Boundary terms in a cluster bound for the extended Hubbard model on a chain with triangles, four-rings and five sites per cell at n = 2/5

Spin-½ electrons move on an infinite one-dimensional lattice with sites A, B, C, D and E in each cell. Each cell's bonds, with the far end's cell offset in brackets, are of four types:
  α: A–D, A–E, B–D, B–E
  β: C–D, C–E
  γ: D–E
  δ: A–C(1), B–C(1)
Coordination numbers are 3 for A and B, and 4 for C, D and E.

  H = Σ_bonds [−t T_ij + V n_i n_j] + Σ_sites U d_i,

with T_ij = Σ_σ (c†_iσ c_jσ + h.c.), n_i = n_i↑ + n_i↓ and d_i = n_i↑ n_i↓. Here t = 1, V = −0.5 and U = 2. There are n = 2/5 electrons per site, or 2 per cell, and e is the ground-state energy per site.

Take the clusters I = A0 C0 D0 E0 and II = A0 B0 D0 C1, with sites numbered 1 to 4 in that order. Sites are named by position, so B1 is site B of cell 1. Which equalities between the means of equivalent operators raise their lower bound on e most, starting from equal weights?

Bounds are rounded outwards (lower ones down, upper ones up), and a tiny safety margin can shift even round values. Gaps and percentages come from the printed numbers.

Averaging a ground state over the lattice's symmetries keeps its energy and gives equivalent terms equal means. The equivalent sites are A ~ B and D ~ E. So if a cluster operator h has the same total coefficient, for each type of term, as one cell of H − μ Σ n_i, then 5e − 2μ = ⟨h⟩, which is at least the lowest level λ of h over all sectors of particle number and Sᶻ. Each bound has its own best μ, and a cluster's means refer to a mixture of the lowest states of h with the right density. Cluster I has the bonds α 13 14, β 23 24, γ 34. Cluster II has the bonds α 13 23, δ 14 24. Equal weights on all their symmetric copies give
  h on I = −(T_13 + T_14 + T_23 + T_24 + T_34) + (4/3)(d_1 + d_3 + d_4) + d_2 − 0.5(n_1 n_3 + n_1 n_4 + n_2 n_3 + n_2 n_4 + n_3 n_4) − μ[(2/3)(n_1 + n_3 + n_4) + 0.5 n_2],
  h on II = −(T_13 + T_14 + T_23 + T_24) + (4/3)(d_1 + d_2 + d_3) + d_4 − 0.5(n_1 n_3 + n_1 n_4 + n_2 n_3 + n_2 n_4) − μ[(2/3)(n_1 + n_2 + n_3) + 0.5 n_4],
and, adding the two λ, e ≥ −1.5203 at μ ≈ −3.25. The largest sector has 36 states. Some of the means that should agree are (uncertified)
  d_3 in I 0.059, d_3 in II 0.015;
  T_13 in I 0.867, T_13 in II 0.526;
  n_1 n_3 in I 0.104, n_1 n_3 in II 0.062;
  n_1 in I 0.333, n_1 in II 0.286;
  n_2 in I 0.513, n_4 in II 0.411;
  n_3 in I 0.577, n_3 in II 0.249.

Upper bounds come from trial states. Uncorrelated sites, filled at random so as to minimize just the on-site terms, have energy −0.144. A Hartree–Fock state with no appreciable local spins and about equal densities on equivalent sites gives e ≤ −1.2832. Matrix-product states of bond dimension 16 and 40 give e ≤ −1.3021 and −1.3035. A gap is the distance from a lower bound to −1.3035, relative to the energy −0.144 + 1.3035 = 1.1595 gained over the uncorrelated sites.

If operators F and G are equivalent in the lattice, a multiple of F − G may be added to h, and the best one forces ⟨F⟩ = ⟨G⟩. Below, operators are averaged over the permutations generated by (3 4) in I, and by (1 2) in II. We write X_ij = Σ_σ (c†_iσ c_jσ + h.c.) n_i,−σ and Y_ij = Σ_σ (c†_iσ c_jσ + h.c.)(n_i,−σ − n_j,−σ)². For the five types of operator whose means disagree most, among simple ones on up to three orbitals, imposing just the most violated relation gives
  T_13 in I − T_13 in II, with mean 0.341: e ≥ −1.4939;
  n_3 in I − n_3 in II, with mean 0.328: e ≥ −1.4756;
  Y_13 in I − Y_13 in II, with mean 0.154: e ≥ −1.5127;
  X_31 in I − X_31 in II, with mean 0.134: e ≥ −1.5065;
  n_2 in I − n_4 in II, with mean 0.102: e ≥ −1.5178.
Each step below makes such trials and keeps the best, reoptimizing all coefficients. An arrow is a translation, and ~ another symmetry.
step | F | G | their sites | ⟨F⟩, ⟨G⟩ before | both after | lower bound | its rise as a share of the starting gap
1 | n_3 in I | n_3 in II | D0 → D0 | 0.577, 0.249 | 0.484 | −1.4756 | 21%
2 | n_2 in I | n_4 in II | C0 → C1 | 0.562, 0.325 | 0.455 | −1.4713 | 2.0%
3 | n_1 in II | n_1 in I | A0 → A0 | 0.324, 0.312 | 0.320 | −1.4713 | 0%
4 | T_13 in I | T_13 in II | A0 D0 → A0 D0 | 0.753, 0.748 | 0.751 | −1.4712 | 0.05%

Every step only shifts weight between terms that h already had. Rounded to three decimals, the final certificate, at μ = −3.678, adds to h
  0.754(n_3 in I − n_3 in II) + 0.185(n_2 in I − n_4 in II) + 0.143(n_1 in II − n_1 in I) + 0.114(T_13 in I − T_13 in II).
With 0, 1, 2, … electrons the lowest levels are about 0.000, 0.038, 0.001, 1.80, 4.04, 6.49, 9.33, 12.17, 14.98 on I; 0.000, −0.001, −0.001, 1.52, 3.22, 4.91, 6.86, 10.32, 13.80 on II. The proved minima give e ≥ [−0.0001 − 0.0007 − 3.678 × 2]/5 ≥ −1.4714. A separate certificate, not shown, has less rounded coefficients, and its own minima over all particle numbers give −1.4712.

Optimizing the weights of H's terms imposes 8 relations and gives −1.4710. Whole families, with S_i the spin at i and P_ij = c†_i↑ c†_i↓ c_j↓ c_j↑ + h.c., add next to nothing to that. The trials were of S_i·S_j, P_ij, X_ij, Y_ij, n_i d_j and d_i d_j, alone and in combination.

The gap 0.1675 of the best bound splits among the terms of H by the difference of their uncertified means:
term | coefficient per site | mean in the bound | in the best trial state | part of the gap
d_i on A and B | 0.8 | 0.01950 | 0.01543 | −0.0033
d_i on C | 0.4 | 0.04244 | 0.02200 | −0.0082
T_ij on α bonds | −0.8 | 0.75214 | 0.75669 | −0.0036
T_ij on β bonds | −0.4 | 0.89396 | 0.69205 | 0.0808
T_ij on γ bonds | −0.2 | 0.89473 | 0.97872 | −0.0168
T_ij on δ bonds | −0.4 | 0.75170 | 0.45652 | 0.1181
Five smaller terms, not listed, make up 0.0004. These approximate parts add up to 0.1674.

Result: −1.4710 ≤ e ≤ −1.3035, a gap of 14%. The lower bound comes from optimizing the weights of H's terms, by a separate certificate that is not shown. The best mean-field energy found, −1.2832, is too high by 0.0203 to 0.1878.